Free energy of the spin-½ XXZ model on the sodalite net with two types of bond at T = 10

The infinite sodalite net has sites A to F in each cell (x,y,z). With a bare letter meaning cell 0, the bonds of type 1 are the translates of A–C, A–D(1,0,0), B–C(0,1,0), B–D, C–E, C–F(1,0,0), D–E(0,1,0) and D–F; those of type 2 are the translates of A–B, A–E(0,0,−1), B–F(0,0,−1) and E–F. Each site has Pauli matrices X, Y, Z, and H is the sum of −XᵢXⱼ − YᵢYⱼ + 2 ZᵢZⱼ over bonds of type 1 and −2 XᵢXⱼ − 2 YᵢYⱼ + 4 ZᵢZⱼ over bonds of type 2. Bound f = −T ln tr e^(−H/T) per site.

Bounds are rounded outwards (lower ones down, upper ones up). Gaps and their scale Δ come from the printed numbers, and Δ is rounded up.

Cover the lattice with copies of a tile of N sites. The product of their Gibbs states gives Nf ≤ −T ln tr e^(−H_tile/T) + ⟨cut bonds⟩ (Gibbs–Bogoliubov). For a lower bound, put bonds related by H's symmetries in one class, and divide each coupling in the tile by the share of its class that the tiles keep. H is then the mean of that tiling's symmetric images, and as f is concave in H, Nf is at least the scaled tile's free energy.

The tile 1 = E(0,0,−1), 2 = F(0,0,−1), 3 = A, 4 = B, 5 = C, 6 = D has the trace e^(2.43) + e^(2.38) + 2e^(2.22) + 2e^(1.63) + e^(1.47) + … ≈ 115.105, and the cut bonds average zero, so f ≤ −7.9097. Scaling 3–5, 4–6 by 4 makes the trace e^(4.33) + e^(3.83) + 2e^(3.19) + e^(2.50) + 2e^(2.21) + … ≈ 291.24, so f ≥ −9.4570.

These are the bounds from the tiles found to keep the most squared coupling, with times that leave out that search.
N | bonds kept | f ≥ | f ≤ | time
6 | 6 of 12 | −9.4570 | −7.9097 | 0.01 s
12 | 14 of 24 | −8.8813 | −7.9576 | 2 s

Now order the sites by z, then y, then x, then letter. Give each a shield, a few earlier sites, and let h be its bonds to earlier sites. By strong subadditivity, f is at least the mean over sites of ⟨h⟩ − T[S(site and shield) − S(shield)]. Each term alone is at least −T ln λmax(R), where R is e^(−h/T) traced over the site.
A has the earlier neighbour E(0,0,−1), and R = 2.283. Its shield then grows by F(0,0,−1), B(0,−1,0), F(1,0,−1), A(−1,0,0).
B has the earlier neighbours A, F(0,0,−1), and R has eigenvalues 2.000, 2.438, 2.959 (×2). Its shield then grows by A(−1,0,0), E(0,1,−1), C(−1,0,0).
C has the earlier neighbours A, B(0,−1,0), and R has eigenvalues 2.000, 2.092, 2.215 (×2). Its shield then grows by D(0,−1,0), D(1,−1,0), C(−1,0,0).
D has the earlier neighbours B, A(−1,0,0), and R has eigenvalues 2.000, 2.092, 2.215 (×2). Its shield then grows by C(−1,0,0), C, D(0,−1,0).
E has the earlier neighbours C, D(0,−1,0), and R has eigenvalues 2.000, 2.092, 2.215 (×2). Its shield then grows by D, C(−1,0,0), F(0,−1,0).
F has the earlier neighbours E, D, C(−1,0,0), and R has eigenvalues 2.085 (×2), 2.283 (×2), 2.451 (×2), 2.879 (×2). Its shield then grows by E(−1,0,0), F(−1,0,0).
So −(5/3) ln(2.283 × 2.959 × 2.215 × 2.215 × 2.215 × 2.879) gives f ≥ −8.93. The Markov entropy decomposition instead minimizes that mean over density matrices that agree wherever their images under H's symmetries overlap, with shields grown to k sites. Its gap to the best tiling's f ≤ −7.9576 is given relative to Δ = 1.34, the most that the best lower bound lets f lie below −T ln 2.
k | unknown averages | f ≥ | gap/Δ | time
1 | 20 | −8.6779 | 54% | 0.3 s
2 | 20 | −8.5640 | 45% | 0.4 s
3 | 76 | −8.3375 | 28% | 0.5 s
4 | 229 | −8.2994 | 26% | 1 s
5 | 1290 | −8.2648 | 23% | 10 s

These are some uncertified averages in the density matrices that attain those bounds.
average | k = 1 | k = 2 | k = 5
⟨XX⟩ on A, C | 0.106 | 0.108 | 0.110
⟨ZZ⟩ on A, C | −0.426 | −0.415 | −0.235
⟨XX⟩ on A, B | 0.251 | 0.240 | 0.251
⟨ZZ⟩ on A, B | −0.508 | −0.472 | −0.448
⟨ZZ⟩ on A, F(0,0,−1) | 0.696 | 0.305 | 0.277
⟨ZZ⟩ on A, B(0,−1,0) | 0.882 | 0.872 | 0.123
⟨ZZ⟩ on C, D(0,−1,0) | 0.864 | 0.860 | 0.120
⟨ZZ⟩ on E, D | 0.716 | 0.721 | 0.132

With translations as the only lattice symmetry, k = 4 gives −8.3165. For comparison, the high-temperature series −T ln 2 − 12T⁻¹ − (40/3)T⁻² + 36T⁻³ is no bound. It is set beside the bounds on f here.
T | k = 4 ≥ | tiles ≤ | series
40 | −28.036 | −27.970 | −28.034
20 | −14.504 | −14.363 | −14.492
10 | −8.300 | −7.957 | −8.229
5 | −6.284 | −5.395 | −6.111
5/2 | −6.149 | −4.612 | −6.362